Two-electron density-matrix bounds for germane (GeH₄), (8e, 8o)

The model geometry is Td, with these bond lengths in Å: each Ge–H 1.53. H is the Coulomb Hamiltonian of 8 electrons in the 8 natural orbitals of a ¹A₁ CASSCF/cc-pVDZ solution, with 14 inner orbitals (7 a₁, 1 a₂, 3 b₁, 3 b₂) kept full. This finite model is defined by its integrals in double precision, and its lower bounds say nothing about the continuum.

Orbitals (C2v labels; main atomic weights):
1 (a₁): σ(Ge–H); Ge 4s 54%, H 1s 45%
2 (a₁): σ(Ge–H); H 1s 57%, Ge 4p 42%
3 (b₁): σ(Ge–H1, Ge–H2); H1/H2 1s 57%, Ge 4p 42%
4 (b₂): σ(Ge–H3, Ge–H4); H3/H4 1s 57%, Ge 4p 42%
5 (a₁): σ*(Ge–H); H 1s 51%, Ge 4s 45%
6 (a₁): σ*(Ge–H); Ge 4p 55%, H 1s 41%
7 (b₁): σ*(Ge–H1, Ge–H2); Ge 4p 55%, H1/H2 1s 41%
8 (b₂): σ*(Ge–H3, Ge–H4); Ge 4p 55%, H3/H4 1s 41%

The determinant Φ with occupations |22220000⟩ lies at −2077.6425 hartree. E is H's lowest singlet eigenvalue, in millihartree (mEh) from there, and −E will be called the correlation energy. How closely does each positivity condition bound E, and what does it forbid?

Energy bounds are rounded outwards (lower ones down, upper ones up). The gaps and percentages that follow come from the printed numbers, and are rounded down where marked ≥.

⟨H⟩ is linear in the one- and two-electron density matrices (the moments), so its minimum under conditions that every state obeys is a lower bound, here certified in interval arithmetic. The minimizing moments are called the optimum. With annihilators a, occupations n = a†a and their total N, ⟨B†B⟩ ≥ 0 for any linear combination B of monomials aa (D), a†a† (Q) or a†a (G). For aaa (T1) or a†aa (T2), the three-electron terms cancel in ⟨B†B + BB†⟩ ≥ 0. The moments are spin-invariant, and obey the sum rules ⟨X(N − 8)⟩ = ⟨XS_z⟩ = 0 for X = 1 or a†a. So the 8 electrons form 10 singlet and 18 triplet pairs, as do the 8 holes. The 352 distinct moments fill blocks of these sizes.
operators | A₁ | A₂ | B₁ | B₂
D, Q, spin 0 | 16 | 4 | 8 | 8
D, Q, spin 1 | 8 | 4 | 8 | 8
G, spin 0 | 24 | 8 | 16 | 16
G, spin 1 | 24 | 8 | 16 | 16
T1, spin 1/2 | 52 | 32 | 42 | 42
T1, spin 3/2 | 12 | 16 | 14 | 14
T2, spin 1/2 | 160 | 96 | 128 | 128
T2, spin 3/2 | 64 | 48 | 56 | 56

H couples Φ by V = 74 mEh to a function with occupations |21121010⟩ that lies Δ = 1454 above it, so those two alone reach about Δ/2 − √(V² + Δ²/4) = −3.8. Full CI (492 ¹A₁ functions) gives a state Ψ with the leading weights |22220000⟩ 0.955, |21121010⟩ 0.0035, |21211001⟩ 0.0035, |22020020⟩ 0.0033, |22200002⟩ 0.0033, |21120110⟩ 0.0032 and occupations 1.987, 1.974, 1.974, 1.974, 0.032, 0.020, 0.020, 0.020. Ψ proves E ≤ −58.9429 and is numerically exact, so a lower bound's gap to that is its own slack. Among cheaper upper bounds, CISD (51 functions) gives −56.9, CISDT (159 functions) gives −57.24 and CISDTQ (333 functions) gives −58.919.

In the ladder, Pauli caps each spin orbital at one electron. An eigenvalue is the least value of a condition's mean square over B with coefficients of norm 1, and the last column has those below −10⁻⁵ of the next two conditions, at each optimum.
conditions | E ≥ | gap | gap over −E | seconds | eigenvalues
D | −2212 | 2153.0571 | 3653% | 0.03 | Q −1.5, G −3.4
D+Pauli | −1645 | 1586.0571 | 2691% | 0.04 | Q −1.0, G −4.1
DQ | −124.4 | 65.4571 | 111% | 0.04 | G −0.20, T1 −0.054
DG | −74.17 | 15.2271 | 26% | 0.07 | Q −0.021, T1 −0.021
DQG | −70.50 | 11.5571 | 20% | 0.08 | T1 −0.0097, T2 −0.017
DQG+T1 | −60.832 | 1.8891 | 3.2% | 0.2 | T2 −0.0016
DQG+T2 | −59.0148 | 0.0719 | 0.12% | 1.1 | –
DQG+T1+T2 | −59.0148 | 0.0719 | 0.12% | 1.3 | –

D alone lets orbital 1 [σ(Ge–H)] hold 3.78 electrons, and Pauli closes 26% of the D gap.

The D+Pauli optimum violates Q, for example on orbitals 3 [σ(Ge–H1, Ge–H2)] and 4 [σ(Ge–H3, Ge–H4)]. For B = a†₃↑a†₄↓, B†B = (1−n₃↑)(1−n₄↓) = 1 − n₃↑ − n₄↓ + n₃↑n₄↓ has the rounded mean 0.000 in Ψ, but −0.855 in that optimum. In all, Q closes 96% of the D+Pauli gap. Imposing this inequality alone gains next to nothing. All of Q on these 2 orbitals gives E ≥ −1640, or 0.3% of the gain from Q.

The DQ optimum violates G, for example on orbitals 2 [σ(Ge–H)] and 3 [σ(Ge–H1, Ge–H2)]. Take B₁ = a†₃↑a₂↓ and B₂ = a†₂↑a₃↓.
rounded mean of | Ψ | DQ
B₁†B₁ = n₂↓(1−n₃↑) = n₂↓ − n₂↓n₃↑ | 0.009 | −0.003
B₂†B₂ = (1−n₂↑)n₃↓ = n₃↓ − n₂↑n₃↓ | 0.009 | −0.003
B₁†B₂ = a†₂↓a₃↑a†₂↑a₃↓ = −a†₂↑a†₂↓a₃↓a₃↑ | −0.004 | −0.011
The last column's −0.003 for B₁ is already impossible, and the cross term makes it worse. For B = B₁ + B₂, ⟨B†B⟩ = −0.003 − 0.003 − 2×0.011 = −0.028, against 0.010 in Ψ. In all, G closes 82% of the DQ gap. Imposing this 2×2 block alone gives E ≥ −122.7, or 3.2% of the gain from G. All of G on these 2 orbitals gives E ≥ −119.7, or 8.7% of that gain.

The DG optimum violates Q, for example on orbitals 1, 2 [σ(Ge–H)], 7 [σ*(Ge–H1, Ge–H2)] and 8 [σ*(Ge–H3, Ge–H4)]. Take B₁ = a†₈↑a†₈↓, B₂ = a†₇↑a†₇↓, B₃ = a†₁↑a†₁↓ and B₄ = a†₂↑a†₂↓.
rounded mean of | Ψ | DG
B₁†B₁ = (1−n₈↑)(1−n₈↓) = 1 − n₈↑ − n₈↓ + n₈↑n₈↓ | 0.9850 | 0.9831
B₂†B₂ = (1−n₇↑)(1−n₇↓) = 1 − n₇↑ − n₇↓ + n₇↑n₇↓ | 0.9850 | 0.9831
B₃†B₃ = (1−n₁↑)(1−n₁↓) = 1 − n₁↑ − n₁↓ + n₁↑n₁↓ | 0.0019 | 0.0073
B₄†B₄ = (1−n₂↑)(1−n₂↓) = 1 − n₂↑ − n₂↓ + n₂↑n₂↓ | 0.0045 | 0.0032
B₁†B₂ = a₈↓a₈↑a†₇↑a†₇↓ = a†₇↑a†₇↓a₈↓a₈↑ | 0.0011 | 0.0051
B₁†B₃ = a₈↓a₈↑a†₁↑a†₁↓ = a†₁↑a†₁↓a₈↓a₈↑ | −0.0189 | −0.0549
B₁†B₄ = a₈↓a₈↑a†₂↑a†₂↓ = a†₂↑a†₂↓a₈↓a₈↑ | −0.0256 | −0.0405
B₂†B₃ = a₇↓a₇↑a†₁↑a†₁↓ = a†₁↑a†₁↓a₇↓a₇↑ | −0.0189 | −0.0549
B₂†B₄ = a₇↓a₇↑a†₂↑a†₂↓ = a†₂↑a†₂↓a₇↓a₇↑ | −0.0256 | −0.0405
B₃†B₄ = a₁↓a₁↑a†₂↑a†₂↓ = a†₂↑a†₂↓a₁↓a₁↑ | 0.0028 | −0.0007
For B = B₁ + B₂ + 7B₃ + 8B₄, the last column gives ⟨B†B⟩ = 0.9831 + 0.9831 + 49×0.0073 + 64×0.0032 + 2×0.0051 − 14×0.0549 − 16×0.0405 − 14×0.0549 − 16×0.0405 − 112×0.0007 = −0.3727, against 1.3185 in Ψ. In all, Q closes 24% of the DG gap. Imposing this 4×4 block alone gives E ≥ −74.10, or 1.9% of the gain from Q. All of Q on these 4 orbitals gives E ≥ −74.10, or 1.9% of that gain.

The DQG optimum violates T1, for example on orbitals 1 [σ(Ge–H)], 7 [σ*(Ge–H1, Ge–H2)] and 8 [σ*(Ge–H3, Ge–H4)]. For B = a₈↓a₇↑a₁↑ (braces are anticommutators), {B†, B} = n₁↑n₇↑n₈↓ + (1−n₁↑)(1−n₇↑)(1−n₈↓) = 1 − n₁↑ − n₇↑ − n₈↓ + n₁↑n₇↑ + n₁↑n₈↓ + n₇↑n₈↓ has the mean 0.004 in Ψ, but −0.002 in that optimum. In all, T1 closes 84% of the DQG gap. Imposing this inequality alone gives E ≥ −70.46, or 0.4% of the gain from T1. All of T1 on these 3 orbitals gives E ≥ −70.42, or 0.8% of that gain.

The DQG optimum violates T2, for example on orbitals 1 [σ(Ge–H)], 4 [σ(Ge–H3, Ge–H4)] and 7 [σ*(Ge–H1, Ge–H2)]. For B = a†₄↓a₇↓a₁↑, {B†, B} = n₁↑(1−n₄↓)n₇↓ + (1−n₁↑)n₄↓(1−n₇↓) = n₄↓ − n₁↑n₄↓ + n₁↑n₇↓ − n₄↓n₇↓ has the mean 0.004 in Ψ, but −0.002 in that optimum. In all, T2 closes 99.4% of the DQG gap. Imposing this inequality alone gives E ≥ −70.47, or 0.3% of the gain from T2. All of T2 on these 3 orbitals gives E ≥ −70.33, or 1.5% of that gain.

The DQG+T1 optimum violates T2, for example on orbitals 5, 6 [σ*(Ge–H)], 7 [σ*(Ge–H1, Ge–H2)] and 8 [σ*(Ge–H3, Ge–H4)]. Take B₁ = a†₅↓a₆↑a₅↑, B₂ = a†₇↓a₇↑a₆↑ and B₃ = a†₈↓a₈↑a₆↑.
rounded mean of | Ψ | DQG+T1
{B₁†, B₁} = n₅↑(1−n₅↓)n₆↑ + (1−n₅↑)n₅↓(1−n₆↑) = n₅↓ − n₅↑n₅↓ + n₅↑n₆↑ − n₅↓n₆↑ | 0.006460 | 0.005242
{B₂†, B₂} = n₆↑n₇↑(1−n₇↓) + (1−n₆↑)(1−n₇↑)n₇↓ | 0.003423 | 0.003072
{B₃†, B₃} = n₆↑n₈↑(1−n₈↓) + (1−n₆↑)(1−n₈↑)n₈↓ | 0.003423 | 0.003072
{B₁†, B₂} = −[n₆↑ + (1−n₆↑)]a†₅↑a†₇↓a₇↑a₅↓ = −a†₅↑a†₇↓a₇↑a₅↓ | 0.003195 | 0.002827
{B₁†, B₃} = −[n₆↑ + (1−n₆↑)]a†₅↑a†₈↓a₈↑a₅↓ = −a†₅↑a†₈↓a₈↑a₅↓ | 0.003195 | 0.002827
{B₂†, B₃} = [n₆↑ + (1−n₆↑)]a†₇↑a†₈↓a₈↑a₇↓ = a†₇↑a†₈↓a₈↑a₇↓ | −0.000035 | −0.000093
For B = B₁ − B₂ − B₃, the last column gives ⟨B†B + BB†⟩ = 0.005242 + 0.003072 + 0.003072 − 2×0.002827 − 2×0.002827 − 2×0.000093 = −0.000108, against 0.000456 in Ψ. In all, T2 closes 96% of the DQG+T1 gap. Imposing this 3×3 block alone gives E ≥ −60.826, or 0.3% of the gain from T2. All of T2 on these 4 orbitals gives E ≥ −60.822, or 0.6% of that gain.

The optima's moments, here and above, are uncertified. In this selection, n with no arrow counts both spins, and S is an orbital's spin.
rounded mean of | Ψ | DQG+T1+T2 | DQG+T1 | DQG | DQ
n₁ | 1.987 | 1.987 | 1.987 | 1.975 | 1.964
n₂, n₃, n₄ | 1.974 | 1.974 | 1.973 | 1.973 | 1.965
n₅ | 0.032 | 0.032 | 0.033 | 0.029 | 0.036
n₆, n₇, n₈ | 0.020 | 0.020 | 0.021 | 0.026 | 0.035
a†₇↑a†₇↓a₃↓a₃↑ | −0.058 | −0.058 | −0.060 | −0.066 | −0.121
a†₅↑a†₅↓a₂↓a₂↑ | −0.042 | −0.042 | −0.044 | −0.053 | −0.061
a†₆↑a†₆↓a₂↓a₂↑ | −0.035 | −0.035 | −0.036 | −0.016 | −0.067
S₂·S₃ | −0.005 | −0.005 | −0.004 | −0.005 | −0.006
S₅·S₆ | −0.005 | −0.005 | −0.004 | −0.003 | −0.007

So −59.0148 ≤ E ≤ −58.9429. CISD provably holds at least 56.9/70.50 ≥ 80.7% of the correlation energy by DQG, and 56.9/59.0148 ≥ 96.4% by DQG+T1+T2.